Completing the square for a well with exponential walls

(a) A particle on the line has H = −d²/dx² + V with V = (1/4)e^(−2x) + 4e^x (ħ²/2m = 1). E₀ is its lowest energy. Bound E₀ from below by factorizing H, and from above by a trial state.
(b) As in (a), with V = e^(−2x) + 4e^x.
(c) As in (a), with V = 9e^(−2x) + 4e^x.

Bounds are rounded outwards (lower ones down, upper ones up). Gaps, and the percentages by which bounds miss, come from the rounded numbers as printed.

(a) Put y = e^(−x) > 0, so that y′ = −y and V = y²/4 + 4/y.

For real W(x), integrating ‖ψ′ + Wψ‖² by parts gives H = A†A + U, with A = d/dx + W and U = V + W′ − W². As A†A ≥ 0, E₀ ≥ inf U, and a number lies under U if the difference can be written with no negative term.

With W = ay, U = (1/4 − a²)y² − ay + 4/y, and inf U is largest near a = −0.250. For W = −y/4,
  W′ = y/4 and W² = y²/16
  U = 3y²/16 + y/4 + 4/y
  y(U − 13/4) = 3y³/16 + y²/4 − 13y/4 + 4 = (y − 2)²(3y/16 + 1) ≥ 0
so E₀ ≥ 13/4 = 3.25.

With W = by + a, U = (1/4 − b²)y² − (2ab + b)y − a² + 4/y, and inf U is largest near a = 0.858 and b = −0.500. For W = 1 − y/2,
  W′ = y/2 and W² = y²/4 − y + 1
  U = 3y/2 − 1 + 4/y
  y(U − 31/8) = 3y²/2 − 39y/8 + 4 = (3/2)(y − 13/8)² + 5/128 ≥ 0
so E₀ ≥ 31/8 > 3.87.

Upper bound. The mean energy of any trial state is at least E₀. Take ψ = φ = y² e^(−y), so that ψ′/φ = y − 2. Averaging over the normalized φ², ⟨yⁿ⁺¹⟩/⟨yⁿ⟩ = (n + 4)/2, so ⟨1/y⟩ = 2/3, ⟨y⟩ = 2 and ⟨y²⟩ = 5. Then
  kinetic = ⟨y² − 4y + 4⟩ = 5 − 8 + 4 = 1
  potential = ⟨y²/4 + 4/y⟩ = 5/4 + 8/3 = 47/12
and E₀ ≤ 1 + 47/12 = 59/12 < 4.92.

So 3.87 ≤ E₀ ≤ 4.92, a gap of 57% of the zero-point energy (1.84). Numerically (uncertified) E₀ ≈ 4.837. On the same scale the lower bounds 3.25 and 3.87 miss it by 86% and 53%, and the upper by 4.5%. In the numerical state, and for the last W, ⟨A†A⟩ makes up 25% of E₀ − 31/8 and ⟨U − 31/8⟩ the other 75%.

(b) Put y = e^(−x) > 0, so that y′ = −y and V = y² + 4/y.

With W = ay, U = (1 − a²)y² − ay + 4/y, and inf U is largest near a = −0.397. For W = −y/2,
  W′ = y/2 and W² = y²/4
  U = 3y²/4 + y/2 + 4/y
  y(U − 39/8) = 3y³/4 + y²/2 − 39y/8 + 4 = (3/4)y(y − 1)² + 2(y − 45/32)² + 23/512 ≥ 0
so E₀ ≥ 39/8 > 4.87.

With W = by + a, U = (1 − b²)y² − (2ab + b)y − a² + 4/y, and inf U is largest near a = 1.11 and b = −1.00. For W = 1 − y,
  W′ = y and W² = y² − 2y + 1
  U = 3y − 1 + 4/y
  y(U − 41/7) = 3y² − 48y/7 + 4 = 3(y − 8/7)² + 4/49 ≥ 0
so E₀ ≥ 41/7 > 5.85.

Upper bound. Take ψ = φ = y^(5/2) e^(−2y), so that ψ′/φ = 2y − 5/2. Averaging over the normalized φ², ⟨yⁿ⁺¹⟩/⟨yⁿ⟩ = (n + 5)/4, so ⟨1/y⟩ = 1, ⟨y⟩ = 5/4 and ⟨y²⟩ = 15/8. Then
  kinetic = ⟨4y² − 10y + 25/4⟩ = 15/2 − 25/2 + 25/4 = 5/4
  potential = ⟨y² + 4/y⟩ = 15/8 + 4 = 47/8
and E₀ ≤ 5/4 + 47/8 = 57/8 < 7.13.

So 5.85 ≤ E₀ ≤ 7.13, a gap of 56% of the zero-point energy (2.29). Numerically (uncertified) E₀ ≈ 7.051. On the same scale the lower bounds 4.87 and 5.85 miss it by 95% and 52%, and the upper by 3.4%. In the numerical state, and for the last W, ⟨A†A⟩ makes up 29% of E₀ − 41/7 and ⟨U − 41/7⟩ the other 71%.

(c) Put y = e^(−x) > 0, so that y′ = −y and V = 9y² + 4/y.

With W = ay, U = (9 − a²)y² − ay + 4/y, and inf U is largest near a = −0.826. For W = −y,
  W′ = y and W² = y²
  U = 8y² + y + 4/y
  y(U − 10) = 8y³ + y² − 10y + 4 = 8y(y − 1/2)² + 9(y − 2/3)² ≥ 0
so E₀ ≥ 10.

With W = by + a, U = (9 − b²)y² − (2ab + b)y − a² + 4/y, and inf U is largest near a = 1.67 and b = −3.00. For W = 2 − 3y,
  W′ = 3y and W² = 9y² − 12y + 4
  U = 15y − 4 + 4/y
  y(U − 57/5) = 15y² − 77y/5 + 4 = 15(y − 77/150)² + 71/1500 ≥ 0
so E₀ ≥ 57/5 = 11.4.

Upper bound. Take ψ = φ = y^(7/2) e^(−11y/2), so that ψ′/φ = 11y/2 − 7/2. Averaging over the normalized φ², ⟨yⁿ⁺¹⟩/⟨yⁿ⟩ = (n + 7)/11, so ⟨1/y⟩ = 11/6, ⟨y⟩ = 7/11 and ⟨y²⟩ = 56/121. Then
  kinetic = ⟨121y²/4 − 77y/2 + 49/4⟩ = 14 − 49/2 + 49/4 = 7/4
  potential = ⟨9y² + 4/y⟩ = 504/121 + 22/3 = 4174/363
and E₀ ≤ 7/4 + 4174/363 = 19237/1452 < 13.25.

So 11.40 ≤ E₀ ≤ 13.25, a gap of 57% of the zero-point energy (3.26). Numerically (uncertified) E₀ ≈ 13.161. On the same scale the lower bounds 10.00 and 11.40 miss it by 97% and 54%, and the upper by 2.7%. In the numerical state, and for the last W, ⟨A†A⟩ makes up 23% of E₀ − 57/5 and ⟨U − 57/5⟩ the other 77%.